Rydberg blockade on a 14-site patch of the kagome lattice, at detuning Δ = 3

14 atoms sit on a triangular grid of spacing 1 (dots are empty):
   .   1   .   .   .
 .   2   .   3   .
   4   5   6   7   8
 9   .  10   .   .
  11  12  13   .   .
 .  14   .   .   .
A radius of 1.3 blockades 19 pairs: 1–2, 2–4, 2–5, 3–6, 3–7, 4–5, 4–9, 5–6, 5–10, 6–7, 6–10, 7–8, 9–11, 10–12, 10–13, 11–12, 11–14, 12–13, 12–14. No such pair may be doubly excited. In units of half the Rabi frequency, H = −Σ σˣᵢ − Δk on the allowed configurations, where k counts excited atoms and Δ = 3. Bound the lowest energy E₀.

Bounds, including those on Hψ/ψ, ⟨k⟩ and the cliques' levels, are rounded outwards (lower ones down, upper ones up). Widths come from the printed bounds.

Keeping the blockade only inside the cliques {1}, {2,4,5}, {3,6,7}, {8}, {9}, {10,13}, {11,12,14} enlarges the space, which can only lower the energy. Each clique is then a superatom whose drive grows as √size, with lowest level −(3 + √(9 + 4×3))/2 > −3.792, −(3 + √(9 + 4×2))/2 > −3.562 and −(3 + √(9 + 4×1))/2 > −3.303, so E₀ ≥ −3×3.792 − 3.562 − 3×3.303 = −24.847.

Off-diagonal elements are ≤ 0, so E₀ ≥ min Hψ/ψ for any ψ > 0 (Barta). The N(k) configurations with k excitations leave at most F(k) atoms free to be excited. Take ψ = 1.78ᵏ. Then Hψ/ψ (last column) is lowest for an excited set that leaves the most free:
k | N | such a set | its free atoms | F | −k/1.78 − 3k − 1.78F ≥
0 | 1 | {} | {1…14} | 14 | −24.92
1 | 14 | {1} | {3…14} | 12 | −24.93
2 | 72 | {1,8} | {3,4,5,6,9…14} | 10 | −24.93
3 | 171 | {1,3,8} | {4,5,9…14} | 8 | −24.93
4 | 194 | {1,3,4,8} | {10…14} | 5 | −23.15
5 | 101 | {1,3,5,8,9} | {12,13,14} | 3 | −23.15
6 | 21 | {1,3,5,8,9,13} | {14} | 1 | −23.16
7 | 1 | {1,3,5,8,9,13,14} | {} | 0 | −24.94
So this ψ gives E₀ ≥ −24.94. From above, ψ = 7.1ᵏ weights the rows by N×50.41ᵏ, mostly k = 5 (2.7%), k = 6 (28.6%) and k = 7 (68.6%). The unrounded weights give ⟨k⟩ ≥ 6.656, so E₀ ≤ −(3 + 2/7.1)⟨k⟩ ≤ −21.84.

Now let ψ be any function of k. Barta gives E₀ ≥ −23.67 if every ratio r(k) = ψ(k+1)/ψ(k) has F(k)r(k) ≤ 23.67 − 3k − k/r(k−1). Rounding each down:
  r(0) = 23.67/14 → 1.69
  r(1) = (23.67 − 3 − 1/1.69)/12 → 1.673
  r(2) = (23.67 − 6 − 2/1.673)/10 → 1.647
  r(3) = (23.67 − 9 − 3/1.647)/8 → 1.606
  r(4) = (23.67 − 12 − 4/1.606)/5 → 1.835
  r(5) = (23.67 − 15 − 5/1.835)/3 → 1.981
  r(6) = (23.67 − 18 − 6/1.981)/1 → 2.641
and finally 23.67 − 21 − 7/2.641 ≈ 0.019 ≥ 0. This is a tridiagonal eigenproblem with squared off-diagonals (k+1)F(k) = 14, 24, 30, 32, 25, 18, 7. Rayleigh's upper bound replaces F(k) by its mean (k+1)N(k+1)/N(k), giving 14, 2²×72/14 ≈ 20.6, 3²×171/72 ≈ 21.4, 4²×194/171 ≈ 18.2, 5²×101/194 ≈ 13.0, 6²×21/101 ≈ 7.49, 7²×1/21 ≈ 2.33.

Or each excited atom brings its own factor:
atoms | neighbours | factor | true occupation ≈
1 | 1: {2} | 2.92 | 0.91
8 | 8: {7} | 3.06 | 0.91
3 | 3: {6,7} | 2.8 | 0.91
9 | 9: {4,11} | 2.78 | 0.91
13 | 13: {10,12} | 2.8 | 0.91
14 | 14: {11,12} | 2.77 | 0.91
2 | 2: {1,4,5} | 0.42 | 0.001
4 | 4: {2,5,9} | 0.73 | 0.001
7 | 7: {3,6,8} | 0.27 | 0.001
11 | 11: {9,12,14} | 0.73 | 0.001
5 | 5: {2,4,6,10} | 2.75 | 0.91
6 | 6: {3,5,7,10} | 0.59 | 0.001
10 | 10: {5,6,12,13} | 0.59 | 0.001
12 | 12: {10,11,13,14} | 0.27 | 0.001
Of the 575 configurations, none is worse than the first of these three:
  {2,7,9,10,14} excited, none free: −15 − 1/0.42 − 1/0.27 − 1/2.78 − 1/0.59 − 1/2.77 ≥ −23.501
  {1,5,7,9,13,14} excited, none free: −18 − 1/2.92 − 1/2.75 − 1/0.27 − 1/2.78 − 1/2.8 − 1/2.77 ≥ −23.488
  {1} excited, {3…14} free: −3 − 1/2.92 − 2×2.8 − 2×0.73 − 2.75 − 2×0.59 − 2×0.27 − 3.06 − 2.78 − 2.77 ≥ −23.483
So E₀ ≥ −23.501, against −24.94 with one factor.

Barta's and Rayleigh's bounds, each optimized separately, with parameters counted after symmetry and widths relative to the 2.1342 that driving provably gains below −21:
  ψ(k), from the two tridiagonal eigenvalues (7 parameters): [−23.6621, −21.9231], 81%
  a factor per excited atom (14 parameters): [−23.4691, −23.1337], 16%
  × a function of k (20 parameters, 0.1 s): [−23.2313, −23.1338], 4.6%
  × a factor per free atom (29 parameters, 0.5 s): [−23.1387, −23.1342], 0.21%
  × pair factors at distance 2 in the blockade graph (45 parameters, 0.8 s): [−23.1375, −23.1342], 0.15%
  eigenvector (all 575 configurations): [−23.1343, −23.1342]

Eigenvectors also give E₀ ≥ −21.5471 at Δ = 2.75 and −24.7422 at 3.25. By concavity in Δ, the ground state's ⟨k⟩ lies between 4(23.1342 − 21.5471) = 6.3484 and 4(24.7422 − 23.1342) = 6.432. So a measurement finds the one maximum independent set with probability ≥ ⟨k⟩ − 6 ≥ 0.3484 (numerically 0.53).